Rotational levels of ²³Na¹²C up to J = 60

For the ⁴Σ⁻ state of ²³Na¹²C, with electron spin ignored, let ρ = r/(2.221 Å) > 0 be the scaled bond length and z = 1 − 1/ρ. At rotational quantum number J, in cm⁻¹,

H_J = 0.4334(−d²/dρ² + J(J + 1)/ρ²) + V, V = 113500z² − 103000z³ − 4000z⁴ − 14000z⁵ + 540000z⁶.

The constant B = 0.4334 belongs to the reduced mass 7.8845 u. V was fitted to CCSD(T)/def2-TZVPP energies from 1.90 to 2.88 Å (rms error 2 cm⁻¹ about its unrounded minimum) and made to keep a single well outside that range; the rounded numbers define H_J.

Bound the lowest eigenvalue E(J) for J ≤ 60, and the rotational constant B₀ = 0.4334⟨1/ρ²⟩ of the J = 0 state. All claims are about this model, not about experiment.

Bounds, including the coefficients of linear ones, the range of B₀'s percentage change and any figure marked "at least", are rounded outwards (lower ones down, upper ones up). Gaps and percentages come from the printed numbers.

By Sturm's theorem V ≥ 84250z² for all z < 1. The right side is Kratzer's potential, 84250/ρ² − 168500/ρ + 84250. Its 1/ρ² term joins the centrifugal one, leaving a Coulomb problem at any J. With g = 84250/0.4334 = 194393.170 and n = ½ + √(g + (J + ½)²),

E(J) ≥ 84250·(1 − g/n²).

At J = 0, n = 441.400692 and E ≥ 190.8; at J = 60, n = 445.531932 and E ≥ 1742.5. The curve 84000z², also under V and with its own g = 193816.336, gives a lower bound β on the next level when n is raised by 1.

Trial functions ρ^p exp(−bρ) have rational moments. For J = 0 take p = 511.7 and b = 510, so that (1023.4 − k)⟨zᵏ⁺¹⟩ = (3.4 − 2k)⟨zᵏ⟩ + k⟨zᵏ⁻¹⟩ and ⟨z⟩ = 0.00332, ⟨z²⟩ = 0.000982640, ⟨z³⟩ = 5.93×10⁻⁶, ⟨z⁴⟩ = 2.87×10⁻⁶, ⟨z⁵⟩ = 1.03×10⁻⁸ and ⟨z⁶⟩ = 1.40×10⁻⁸. The kinetic energy is 0.4334·510²/1022.4 = 110.258 and ⟨V⟩ = 111.530 − 0.611 − 0.011 − 0.0001 + 0.008. The sum ε, rounded up below, is an upper bound, and with the variance σ² Temple's lower bound is ε − σ²/(β − ε).

J | Kratzer's bound | p | b | ε | σ² | β | Temple's bound
0 | 190.8 | 511.7 | 510 | 221.18 | 60.3 | 569.6 | 220.99
15 | 294.4 | 512.15 | 510 | 324.52 | 59.4 | 672.4 | 324.34
30 | 590.6 | 510.5 | 507 | 620.56 | 59.1 | 966.6 | 620.38
45 | 1075.5 | 508.7 | 503 | 1106.23 | 58.0 | 1448.2 | 1106.05
60 | 1742.5 | 505.8 | 497 | 1776.47 | 57.0 | 2110.7 | 1776.29

At J = 60 the gap between the bounds, relative to the rotational energy 1555, is 2.2% with Kratzer's curve (200 ms) and 0.012% with Temple's (60 ms, given β). Mixing in the powers ρ^(p−2) to ρ^(p+2) gives [1776.41826, 1776.41837], or 7.1×10⁻⁶% (4 ms, given β, p and b), and with ρ^(p−4) to ρ^(p+4) the gap is 6.4×10⁻⁸% (6 ms). Those nine functions give 221.127744 ≤ E(0) ≤ 221.127745, 324.467594 ≤ E(15) ≤ 324.467595, 620.510462 ≤ E(30) ≤ 620.510463, 1106.183664 ≤ E(45) ≤ 1106.183665 and 1776.418355 ≤ E(60) ≤ 1776.418356.

H_J is linear in λ = J(J + 1), so E is a minimum of linear functions and concave in λ. It lies above the chord from λ = 0 to 3660, and below the line given by the J = 0 trial function, whose ⟨1/ρ²⟩ is 1020²/(1023.4·1022.4). For all 61 values of J at once,

221.127 + 0.424942λ ≤ E(J) ≤ 221.18 + 0.430947λ.

At J = 30 (λ = 930) this reads 616.32306 ≤ E ≤ 621.96071. The chord loses 4.2 there, against 30 for Kratzer's curve.

B₀ is the slope at λ = 0, so it lies between the slopes of the chords on either side. The operator is just as well defined for the unphysical λ = ±¼. Thirteen functions give E ≥ 221.01999985 at λ = −¼, E ≤ 221.12774471 at 0 and E ≥ 221.23548934 at ¼, so 0.43097852 ≤ B₀ ≤ 0.43097944. Zero-point motion thus changes the rotational constant of ²³Na¹²C by −0.5588% to −0.5585%. Dunham's first-order estimate, with ω = 2√(0.4334·113500) and a₁ = −103000/113500 − 2, is B + 3B²(1 + a₁)/ω = 0.43097680, too low by at least 1.7×10⁻⁶.

Concavity also makes the rigid rotor E(0) + B₀λ an upper bound. Its certified excess, beside the usual centrifugal estimate (0.4334²/113500)λ², is:

J | excess | estimate
15 | [0.09499, 0.09522] | 0.095324
30 | [1.42730, 1.42817] | 1.43136
45 | [7.0696, 7.0716] | 7.0912
60 | [22.0907, 22.0942] | 22.1689

At J = 60 the estimate is too high by at least 0.074.

Gaps and ratios use the printed bounds unless stated. Intermediate decimals and uncertified values are each rounded from full precision.